Effective mass along ∇z from the ground state's density, in an orthorhombic lattice with space group Pnma

In the infinite continuum, H = −∇² + (∇²√ρ)/√ρ has ground state √ρ, where

ρ = 1 + 0.5 C₁ + 0.15 C₂ + 0.15 C₃
C₁ = cos x cos z
C₂ = sin y sin z
C₃ = sin 2x sin y

The coordinates are the phases of the reciprocal basis vectors, in which ∇² = ∂x² + 1.5∂y² + 2∂z². For small k along ∇z the lowest band is φ|k|². Bound φ = m/m*, which is also a mean-field condensate's superfluid fraction at this density.

Bounds are rounded outwards (lower ones down, upper ones up). Percentages come from the printed numbers.

For periodic u, the state √ρ exp(iκ(z + u)) has energy κ²J, where J = ⟨ρ|∇(z + u)|²⟩ is a mean over the cell. The best u is exact to order κ², so φ = min J/2. Subdividing the cell proves 0.4 ≤ ρ ≤ 1.6, so φ ≥ 0.4. By Cauchy–Schwarz, any conserved current also gives a lower bound. A uniform one gives φ ≥ 1/⟨1/ρ⟩ ≥ 0.91, and straight streamlines (Leggett) the mean of each line's harmonic mean, φ ≥ 0.92. At fixed z, ρ averages to 1, so no u(z) improves on φ ≤ 1.

Any u has a residual r = ∇·ρ∇(z + u), and correcting it would lower J by exactly ⟨r (−∇·ρ∇)⁻¹ r⟩. Replacing ρ there by its extremes puts the minimum between J − R/0.4 and J − R/1.6, where R = ⟨r (−∇²)⁻¹ r⟩. These eleven waves are needed, with −∇²f = tf:

wave | t | mean square
f₁ = cos x sin z | 3 | 1/4
f₂ = sin y cos z | 3.5 | 1/4
f₃ = cos x sin y | 2.5 | 1/4
f₄ = sin x sin y sin z | 4.5 | 1/8
f₅ = sin 2x cos z | 6 | 1/4
f₆ = sin 2z | 8 | 1/2
f₇ = cos x sin y cos 2z | 10.5 | 1/8
f₈ = sin 2x cos 2y cos z | 12 | 1/8
f₉ = cos 2x sin 2z | 12 | 1/4
f₁₀ = sin 3x sin y sin z | 12.5 | 1/8
f₁₁ = cos 2y sin 2z | 14 | 1/4

∇z·∇C₁ = −2 f₁, ∇z·∇C₂ = 2 f₂ and ∇z·∇C₃ = 0. So u = 0 has r = −f₁ + 0.3 f₂ and R = 1²×(1/4)/3 + 0.3²×(1/4)/3.5 ≈ 0.08976, giving 0.887 ≤ φ ≤ 0.972, which gains nothing from below. Next vary u in f₁ and f₂.

−∇·(C₁∇f₁) = f₆ + (3/2) f₉
−∇·(C₂∇f₁) = (1/2) f₃ − (5/2) f₇
−∇·(C₃∇f₁) = (1/2) f₄ + (5/2) f₁₀
−∇·(C₁∇f₂) = (3/4) f₃ + (11/4) f₇
−∇·(C₂∇f₂) = f₆ − (7/4) f₁₁
−∇·(C₃∇f₂) = f₅ − (5/2) f₈

With coefficients c₁ and c₂, J = 2 + 0.5 c₁ − 0.15 c₂ + 0.75 c₁² + 0.875 c₂². Near its minimum, u = −0.33 f₁ + 0.09 f₂ has J ≈ 1.91026 and
r = −0.01 f₁ − 0.015 f₂ − 0.009 f₃ + 0.02475 f₄ − 0.0135 f₅ + 0.1515 f₆ − 0.2475 f₇ + 0.03375 f₈ + 0.2475 f₉ + 0.12375 f₁₀ + 0.023625 f₁₁.
Then R ≈ 0.00367 (its largest parts being 39% from f₆, 35% from f₉ and 20% from f₇), so 0.9505 ≤ φ ≤ 0.9540. The best u has the symmetry of ∇z·∇ρ, and all such waves up to a cutoff give:

symmetrized waves in u | J/2 ≤ | φ ≥ | φ ≤ | width/(1 − φ) | time
4 with t ≤ 3.5 | 0.9552 | 0.9505 | 0.9540 | 7.5% | 0.9 ms
9 with t ≤ 8 | 0.9544 | 0.9514 | 0.9537 | 4.9% | 0.7 ms
20 with t ≤ 14 | 0.95318 | 0.95290 | 0.95311 | 0.45% | 0.8 ms
46 with t ≤ 25 | 0.953079 | 0.953016 | 0.953063 | 0.10% | 1 ms
102 with t ≤ 44 | 0.9530502 | 0.9530475 | 0.9530496 | 0.0045% | 2 ms
225 with t ≤ 77.5 | 0.95304892 | 0.95304886 | 0.95304891 | 0.00011% | 5 ms

So 1.04926409 ≤ m*/m ≤ 1.04926415. Second order in ρ − 1 gives 1 − 0.08976/2, which is provably too high, by about 4.4% of 1 − φ. Along ∇x, φ lies in [0.9740, 0.9741], so that direction is lighter. Along ∇y, φ lies in [0.9958, 0.9959], so that direction is lighter.

Changing the modulation gives:

ρ | second order | certified φ
1 + 0.25 C₁ + 0.075 C₂ + 0.075 C₃ | 0.9888 | [0.9886, 0.9887]
1 + 0.15 C₂ + 0.15 C₃ | 0.9968 | [0.9967, 0.9968]
1 + 0.5 C₁ + 0.15 C₃ | 0.9583 | [0.9565, 0.9566]
1 + 0.5 C₁ + 0.15 C₂ | 0.9551 | [0.9531, 0.9532]